How low can the lattice energy of rigid-ion GeOS be, over all crystal structures?

Ions are modelled as classical hard spheres with central point charges: Ge⁴⁺ of radius 0.5 Å, O²⁻ of radius 1.4 Å and S²⁻ of radius 1.85 Å. Two ions that don't overlap have the energy Z_i Z_j/r, with r in Å, so the unit is e²/(4πε₀ Å), about 14.4 eV. The radii only define a model, which needn't reproduce a real compound. Bound E₀, the infimum of the Ewald energy per formula unit over all periodic arrangements with the composition GeOS, at any density and with any cell.

Bounds are rounded outwards (lower ones down, upper ones up), and the separate crystals' energies up. Gaps come from the printed bounds, as does the final percentage saved, which is rounded up.

Onsager spreads each charge over its ion's surface. By Newton's theorem no pair energy changes, and the total with the self-energies Z²/(2R) is a nonnegative field energy. So E₀ ≥ −(16/0.5 + 4/1.4 + 4/1.85)/2 ≈ −(32 + 2.8571 + 2.1622)/2 ≥ −18.51. Shells of like sign may overlap, since that only lowers their repulsion. So the cations' shells can grow by δ if the anions' shrink by δ. The best δ solves 16/(0.5 + δ)² = 4/(1.4 − δ)² + 4/(1.85 − δ)², and δ = 0.7 gives E₀ ≥ −(16/1.2 + 4/0.7 + 4/1.15)/2 ≈ −(13.3333 + 5.7143 + 3.4783)/2 ≥ −11.27.

The contact distances are Ge–Ge 1, Ge–O 1.9, Ge–S 2.35, O–O 2.8, O–S 3.25, S–S 3.7, and the radius ratios are 0.36 and 0.27. Each structure type (or its antitype) below has its free parameters tuned within a range and is shrunk until ions touch. Only the nearest shells are listed.
type | O around Ge | S around Ge | touching, to 0.5% | volume (Å³) | E, at most
PbFCl (c/a = 1.91) | 4 at 2.27, 8 at 4.57 | 4 at 3.16, 1 at 3.69 | O–O, O–S, S–S | 59.5 | −7.521
half-Heusler | 4 at 2.81, 12 at 5.39 | 4 at 2.81, 12 at 5.39 | O–S | 68.7 | −7.160
The first is P4/nmm (origin choice 1) with a = 3.962 and c/a = 1.913, Ge at (0, 1/2, 0.147), O at (0, 0, 0), S at (0, 1/2, 0.66). Separate crystals, (1/2) GeO₂ (rutile type, −9.611 each) + (1/2) GeS₂ (ideal cristobalite type, −7.580 each), give −8.595, which is lower.
The PbFCl type lies 3.749 above the better smearing bound. No shells overlap in it, so all of that is field energy.

More generally, replace each pair energy by a smooth h_ij(r) that is no larger beyond contact. If the matrix of Fourier transforms ĥ_ij(k) is positive semidefinite, the sum of h over all pairs and self-pairs is a sum of squares over k, so E₀ ≥ −[h_GeGe(0) + h_OO(0) + h_SS(0)]/2. A semidefinite program takes h_ij as a Gaussian-smoothed pair energy plus a polynomial in r² times a Gaussian, and interval arithmetic verifies it. Its dual is the relaxed optimum, a set of neighbour shells (uncertified, and counted only above 0.02 neighbours) that no crystal need have. Gaps are relative to the best lattice energy found.
method | O touching Ge | S touching Ge | h_GeGe(0), h_OO(0), h_SS(0) | lower bound | gap | seconds (per Gaussian width)
ionic radii | – | – | 32.000, 2.857, 2.162 | −18.51 | 115% | –
shifted radii | – | – | 13.333, 5.714, 3.478 | −11.27 | 31% | –
degree 3 | 3.46 | 2.89 | 9.812, 5.732, 3.555 | −9.550 | 11% | 0.5
degree 7 | 3.03 | 2.39 | 9.569, 5.445, 3.377 | −9.196 | 7.0% | 0.8
degree 15 | 3 | 2.31 | 9.564, 5.404, 3.355 | −9.162 | 6.6% | 1.0
degree 23 | 3 | 2.31 | 9.5645, 5.4034, 3.3542 | −9.162 | 6.6% | 2.9
So −9.162 ≤ E₀ ≤ −8.595.

nearest shells | relaxed optimum | PbFCl type
Ge around Ge | 8.42 at 3.78, 7.24 at 4.73 | 4 at 3.58, 4 at 3.96
O around Ge | 3 at 1.90, 12 at 3.99 | 4 at 2.27, 8 at 4.57
S around Ge | 2.31 at 2.35, 7.7 at 4.45 | 4 at 3.16, 1 at 3.69
O around O | 7.41 at 2.80, 10.9 at 4.36 | 4 at 2.80, 4 at 3.96
S around O | 7.83 at 3.25, 2.63 at 4.82 | 4 at 3.25, 8 at 5.12
S around S | 0.55 at 3.70, 10.4 at 5.29 | 4 at 3.71, 4 at 3.96
Without the hard cores between like charges, the bound falls to −10.12, and the optimum has O–O pairs at 1.86 and O–S pairs at 2.45.

So forming GeOS from the separate crystals above can save at most 6.6% of their lattice energy.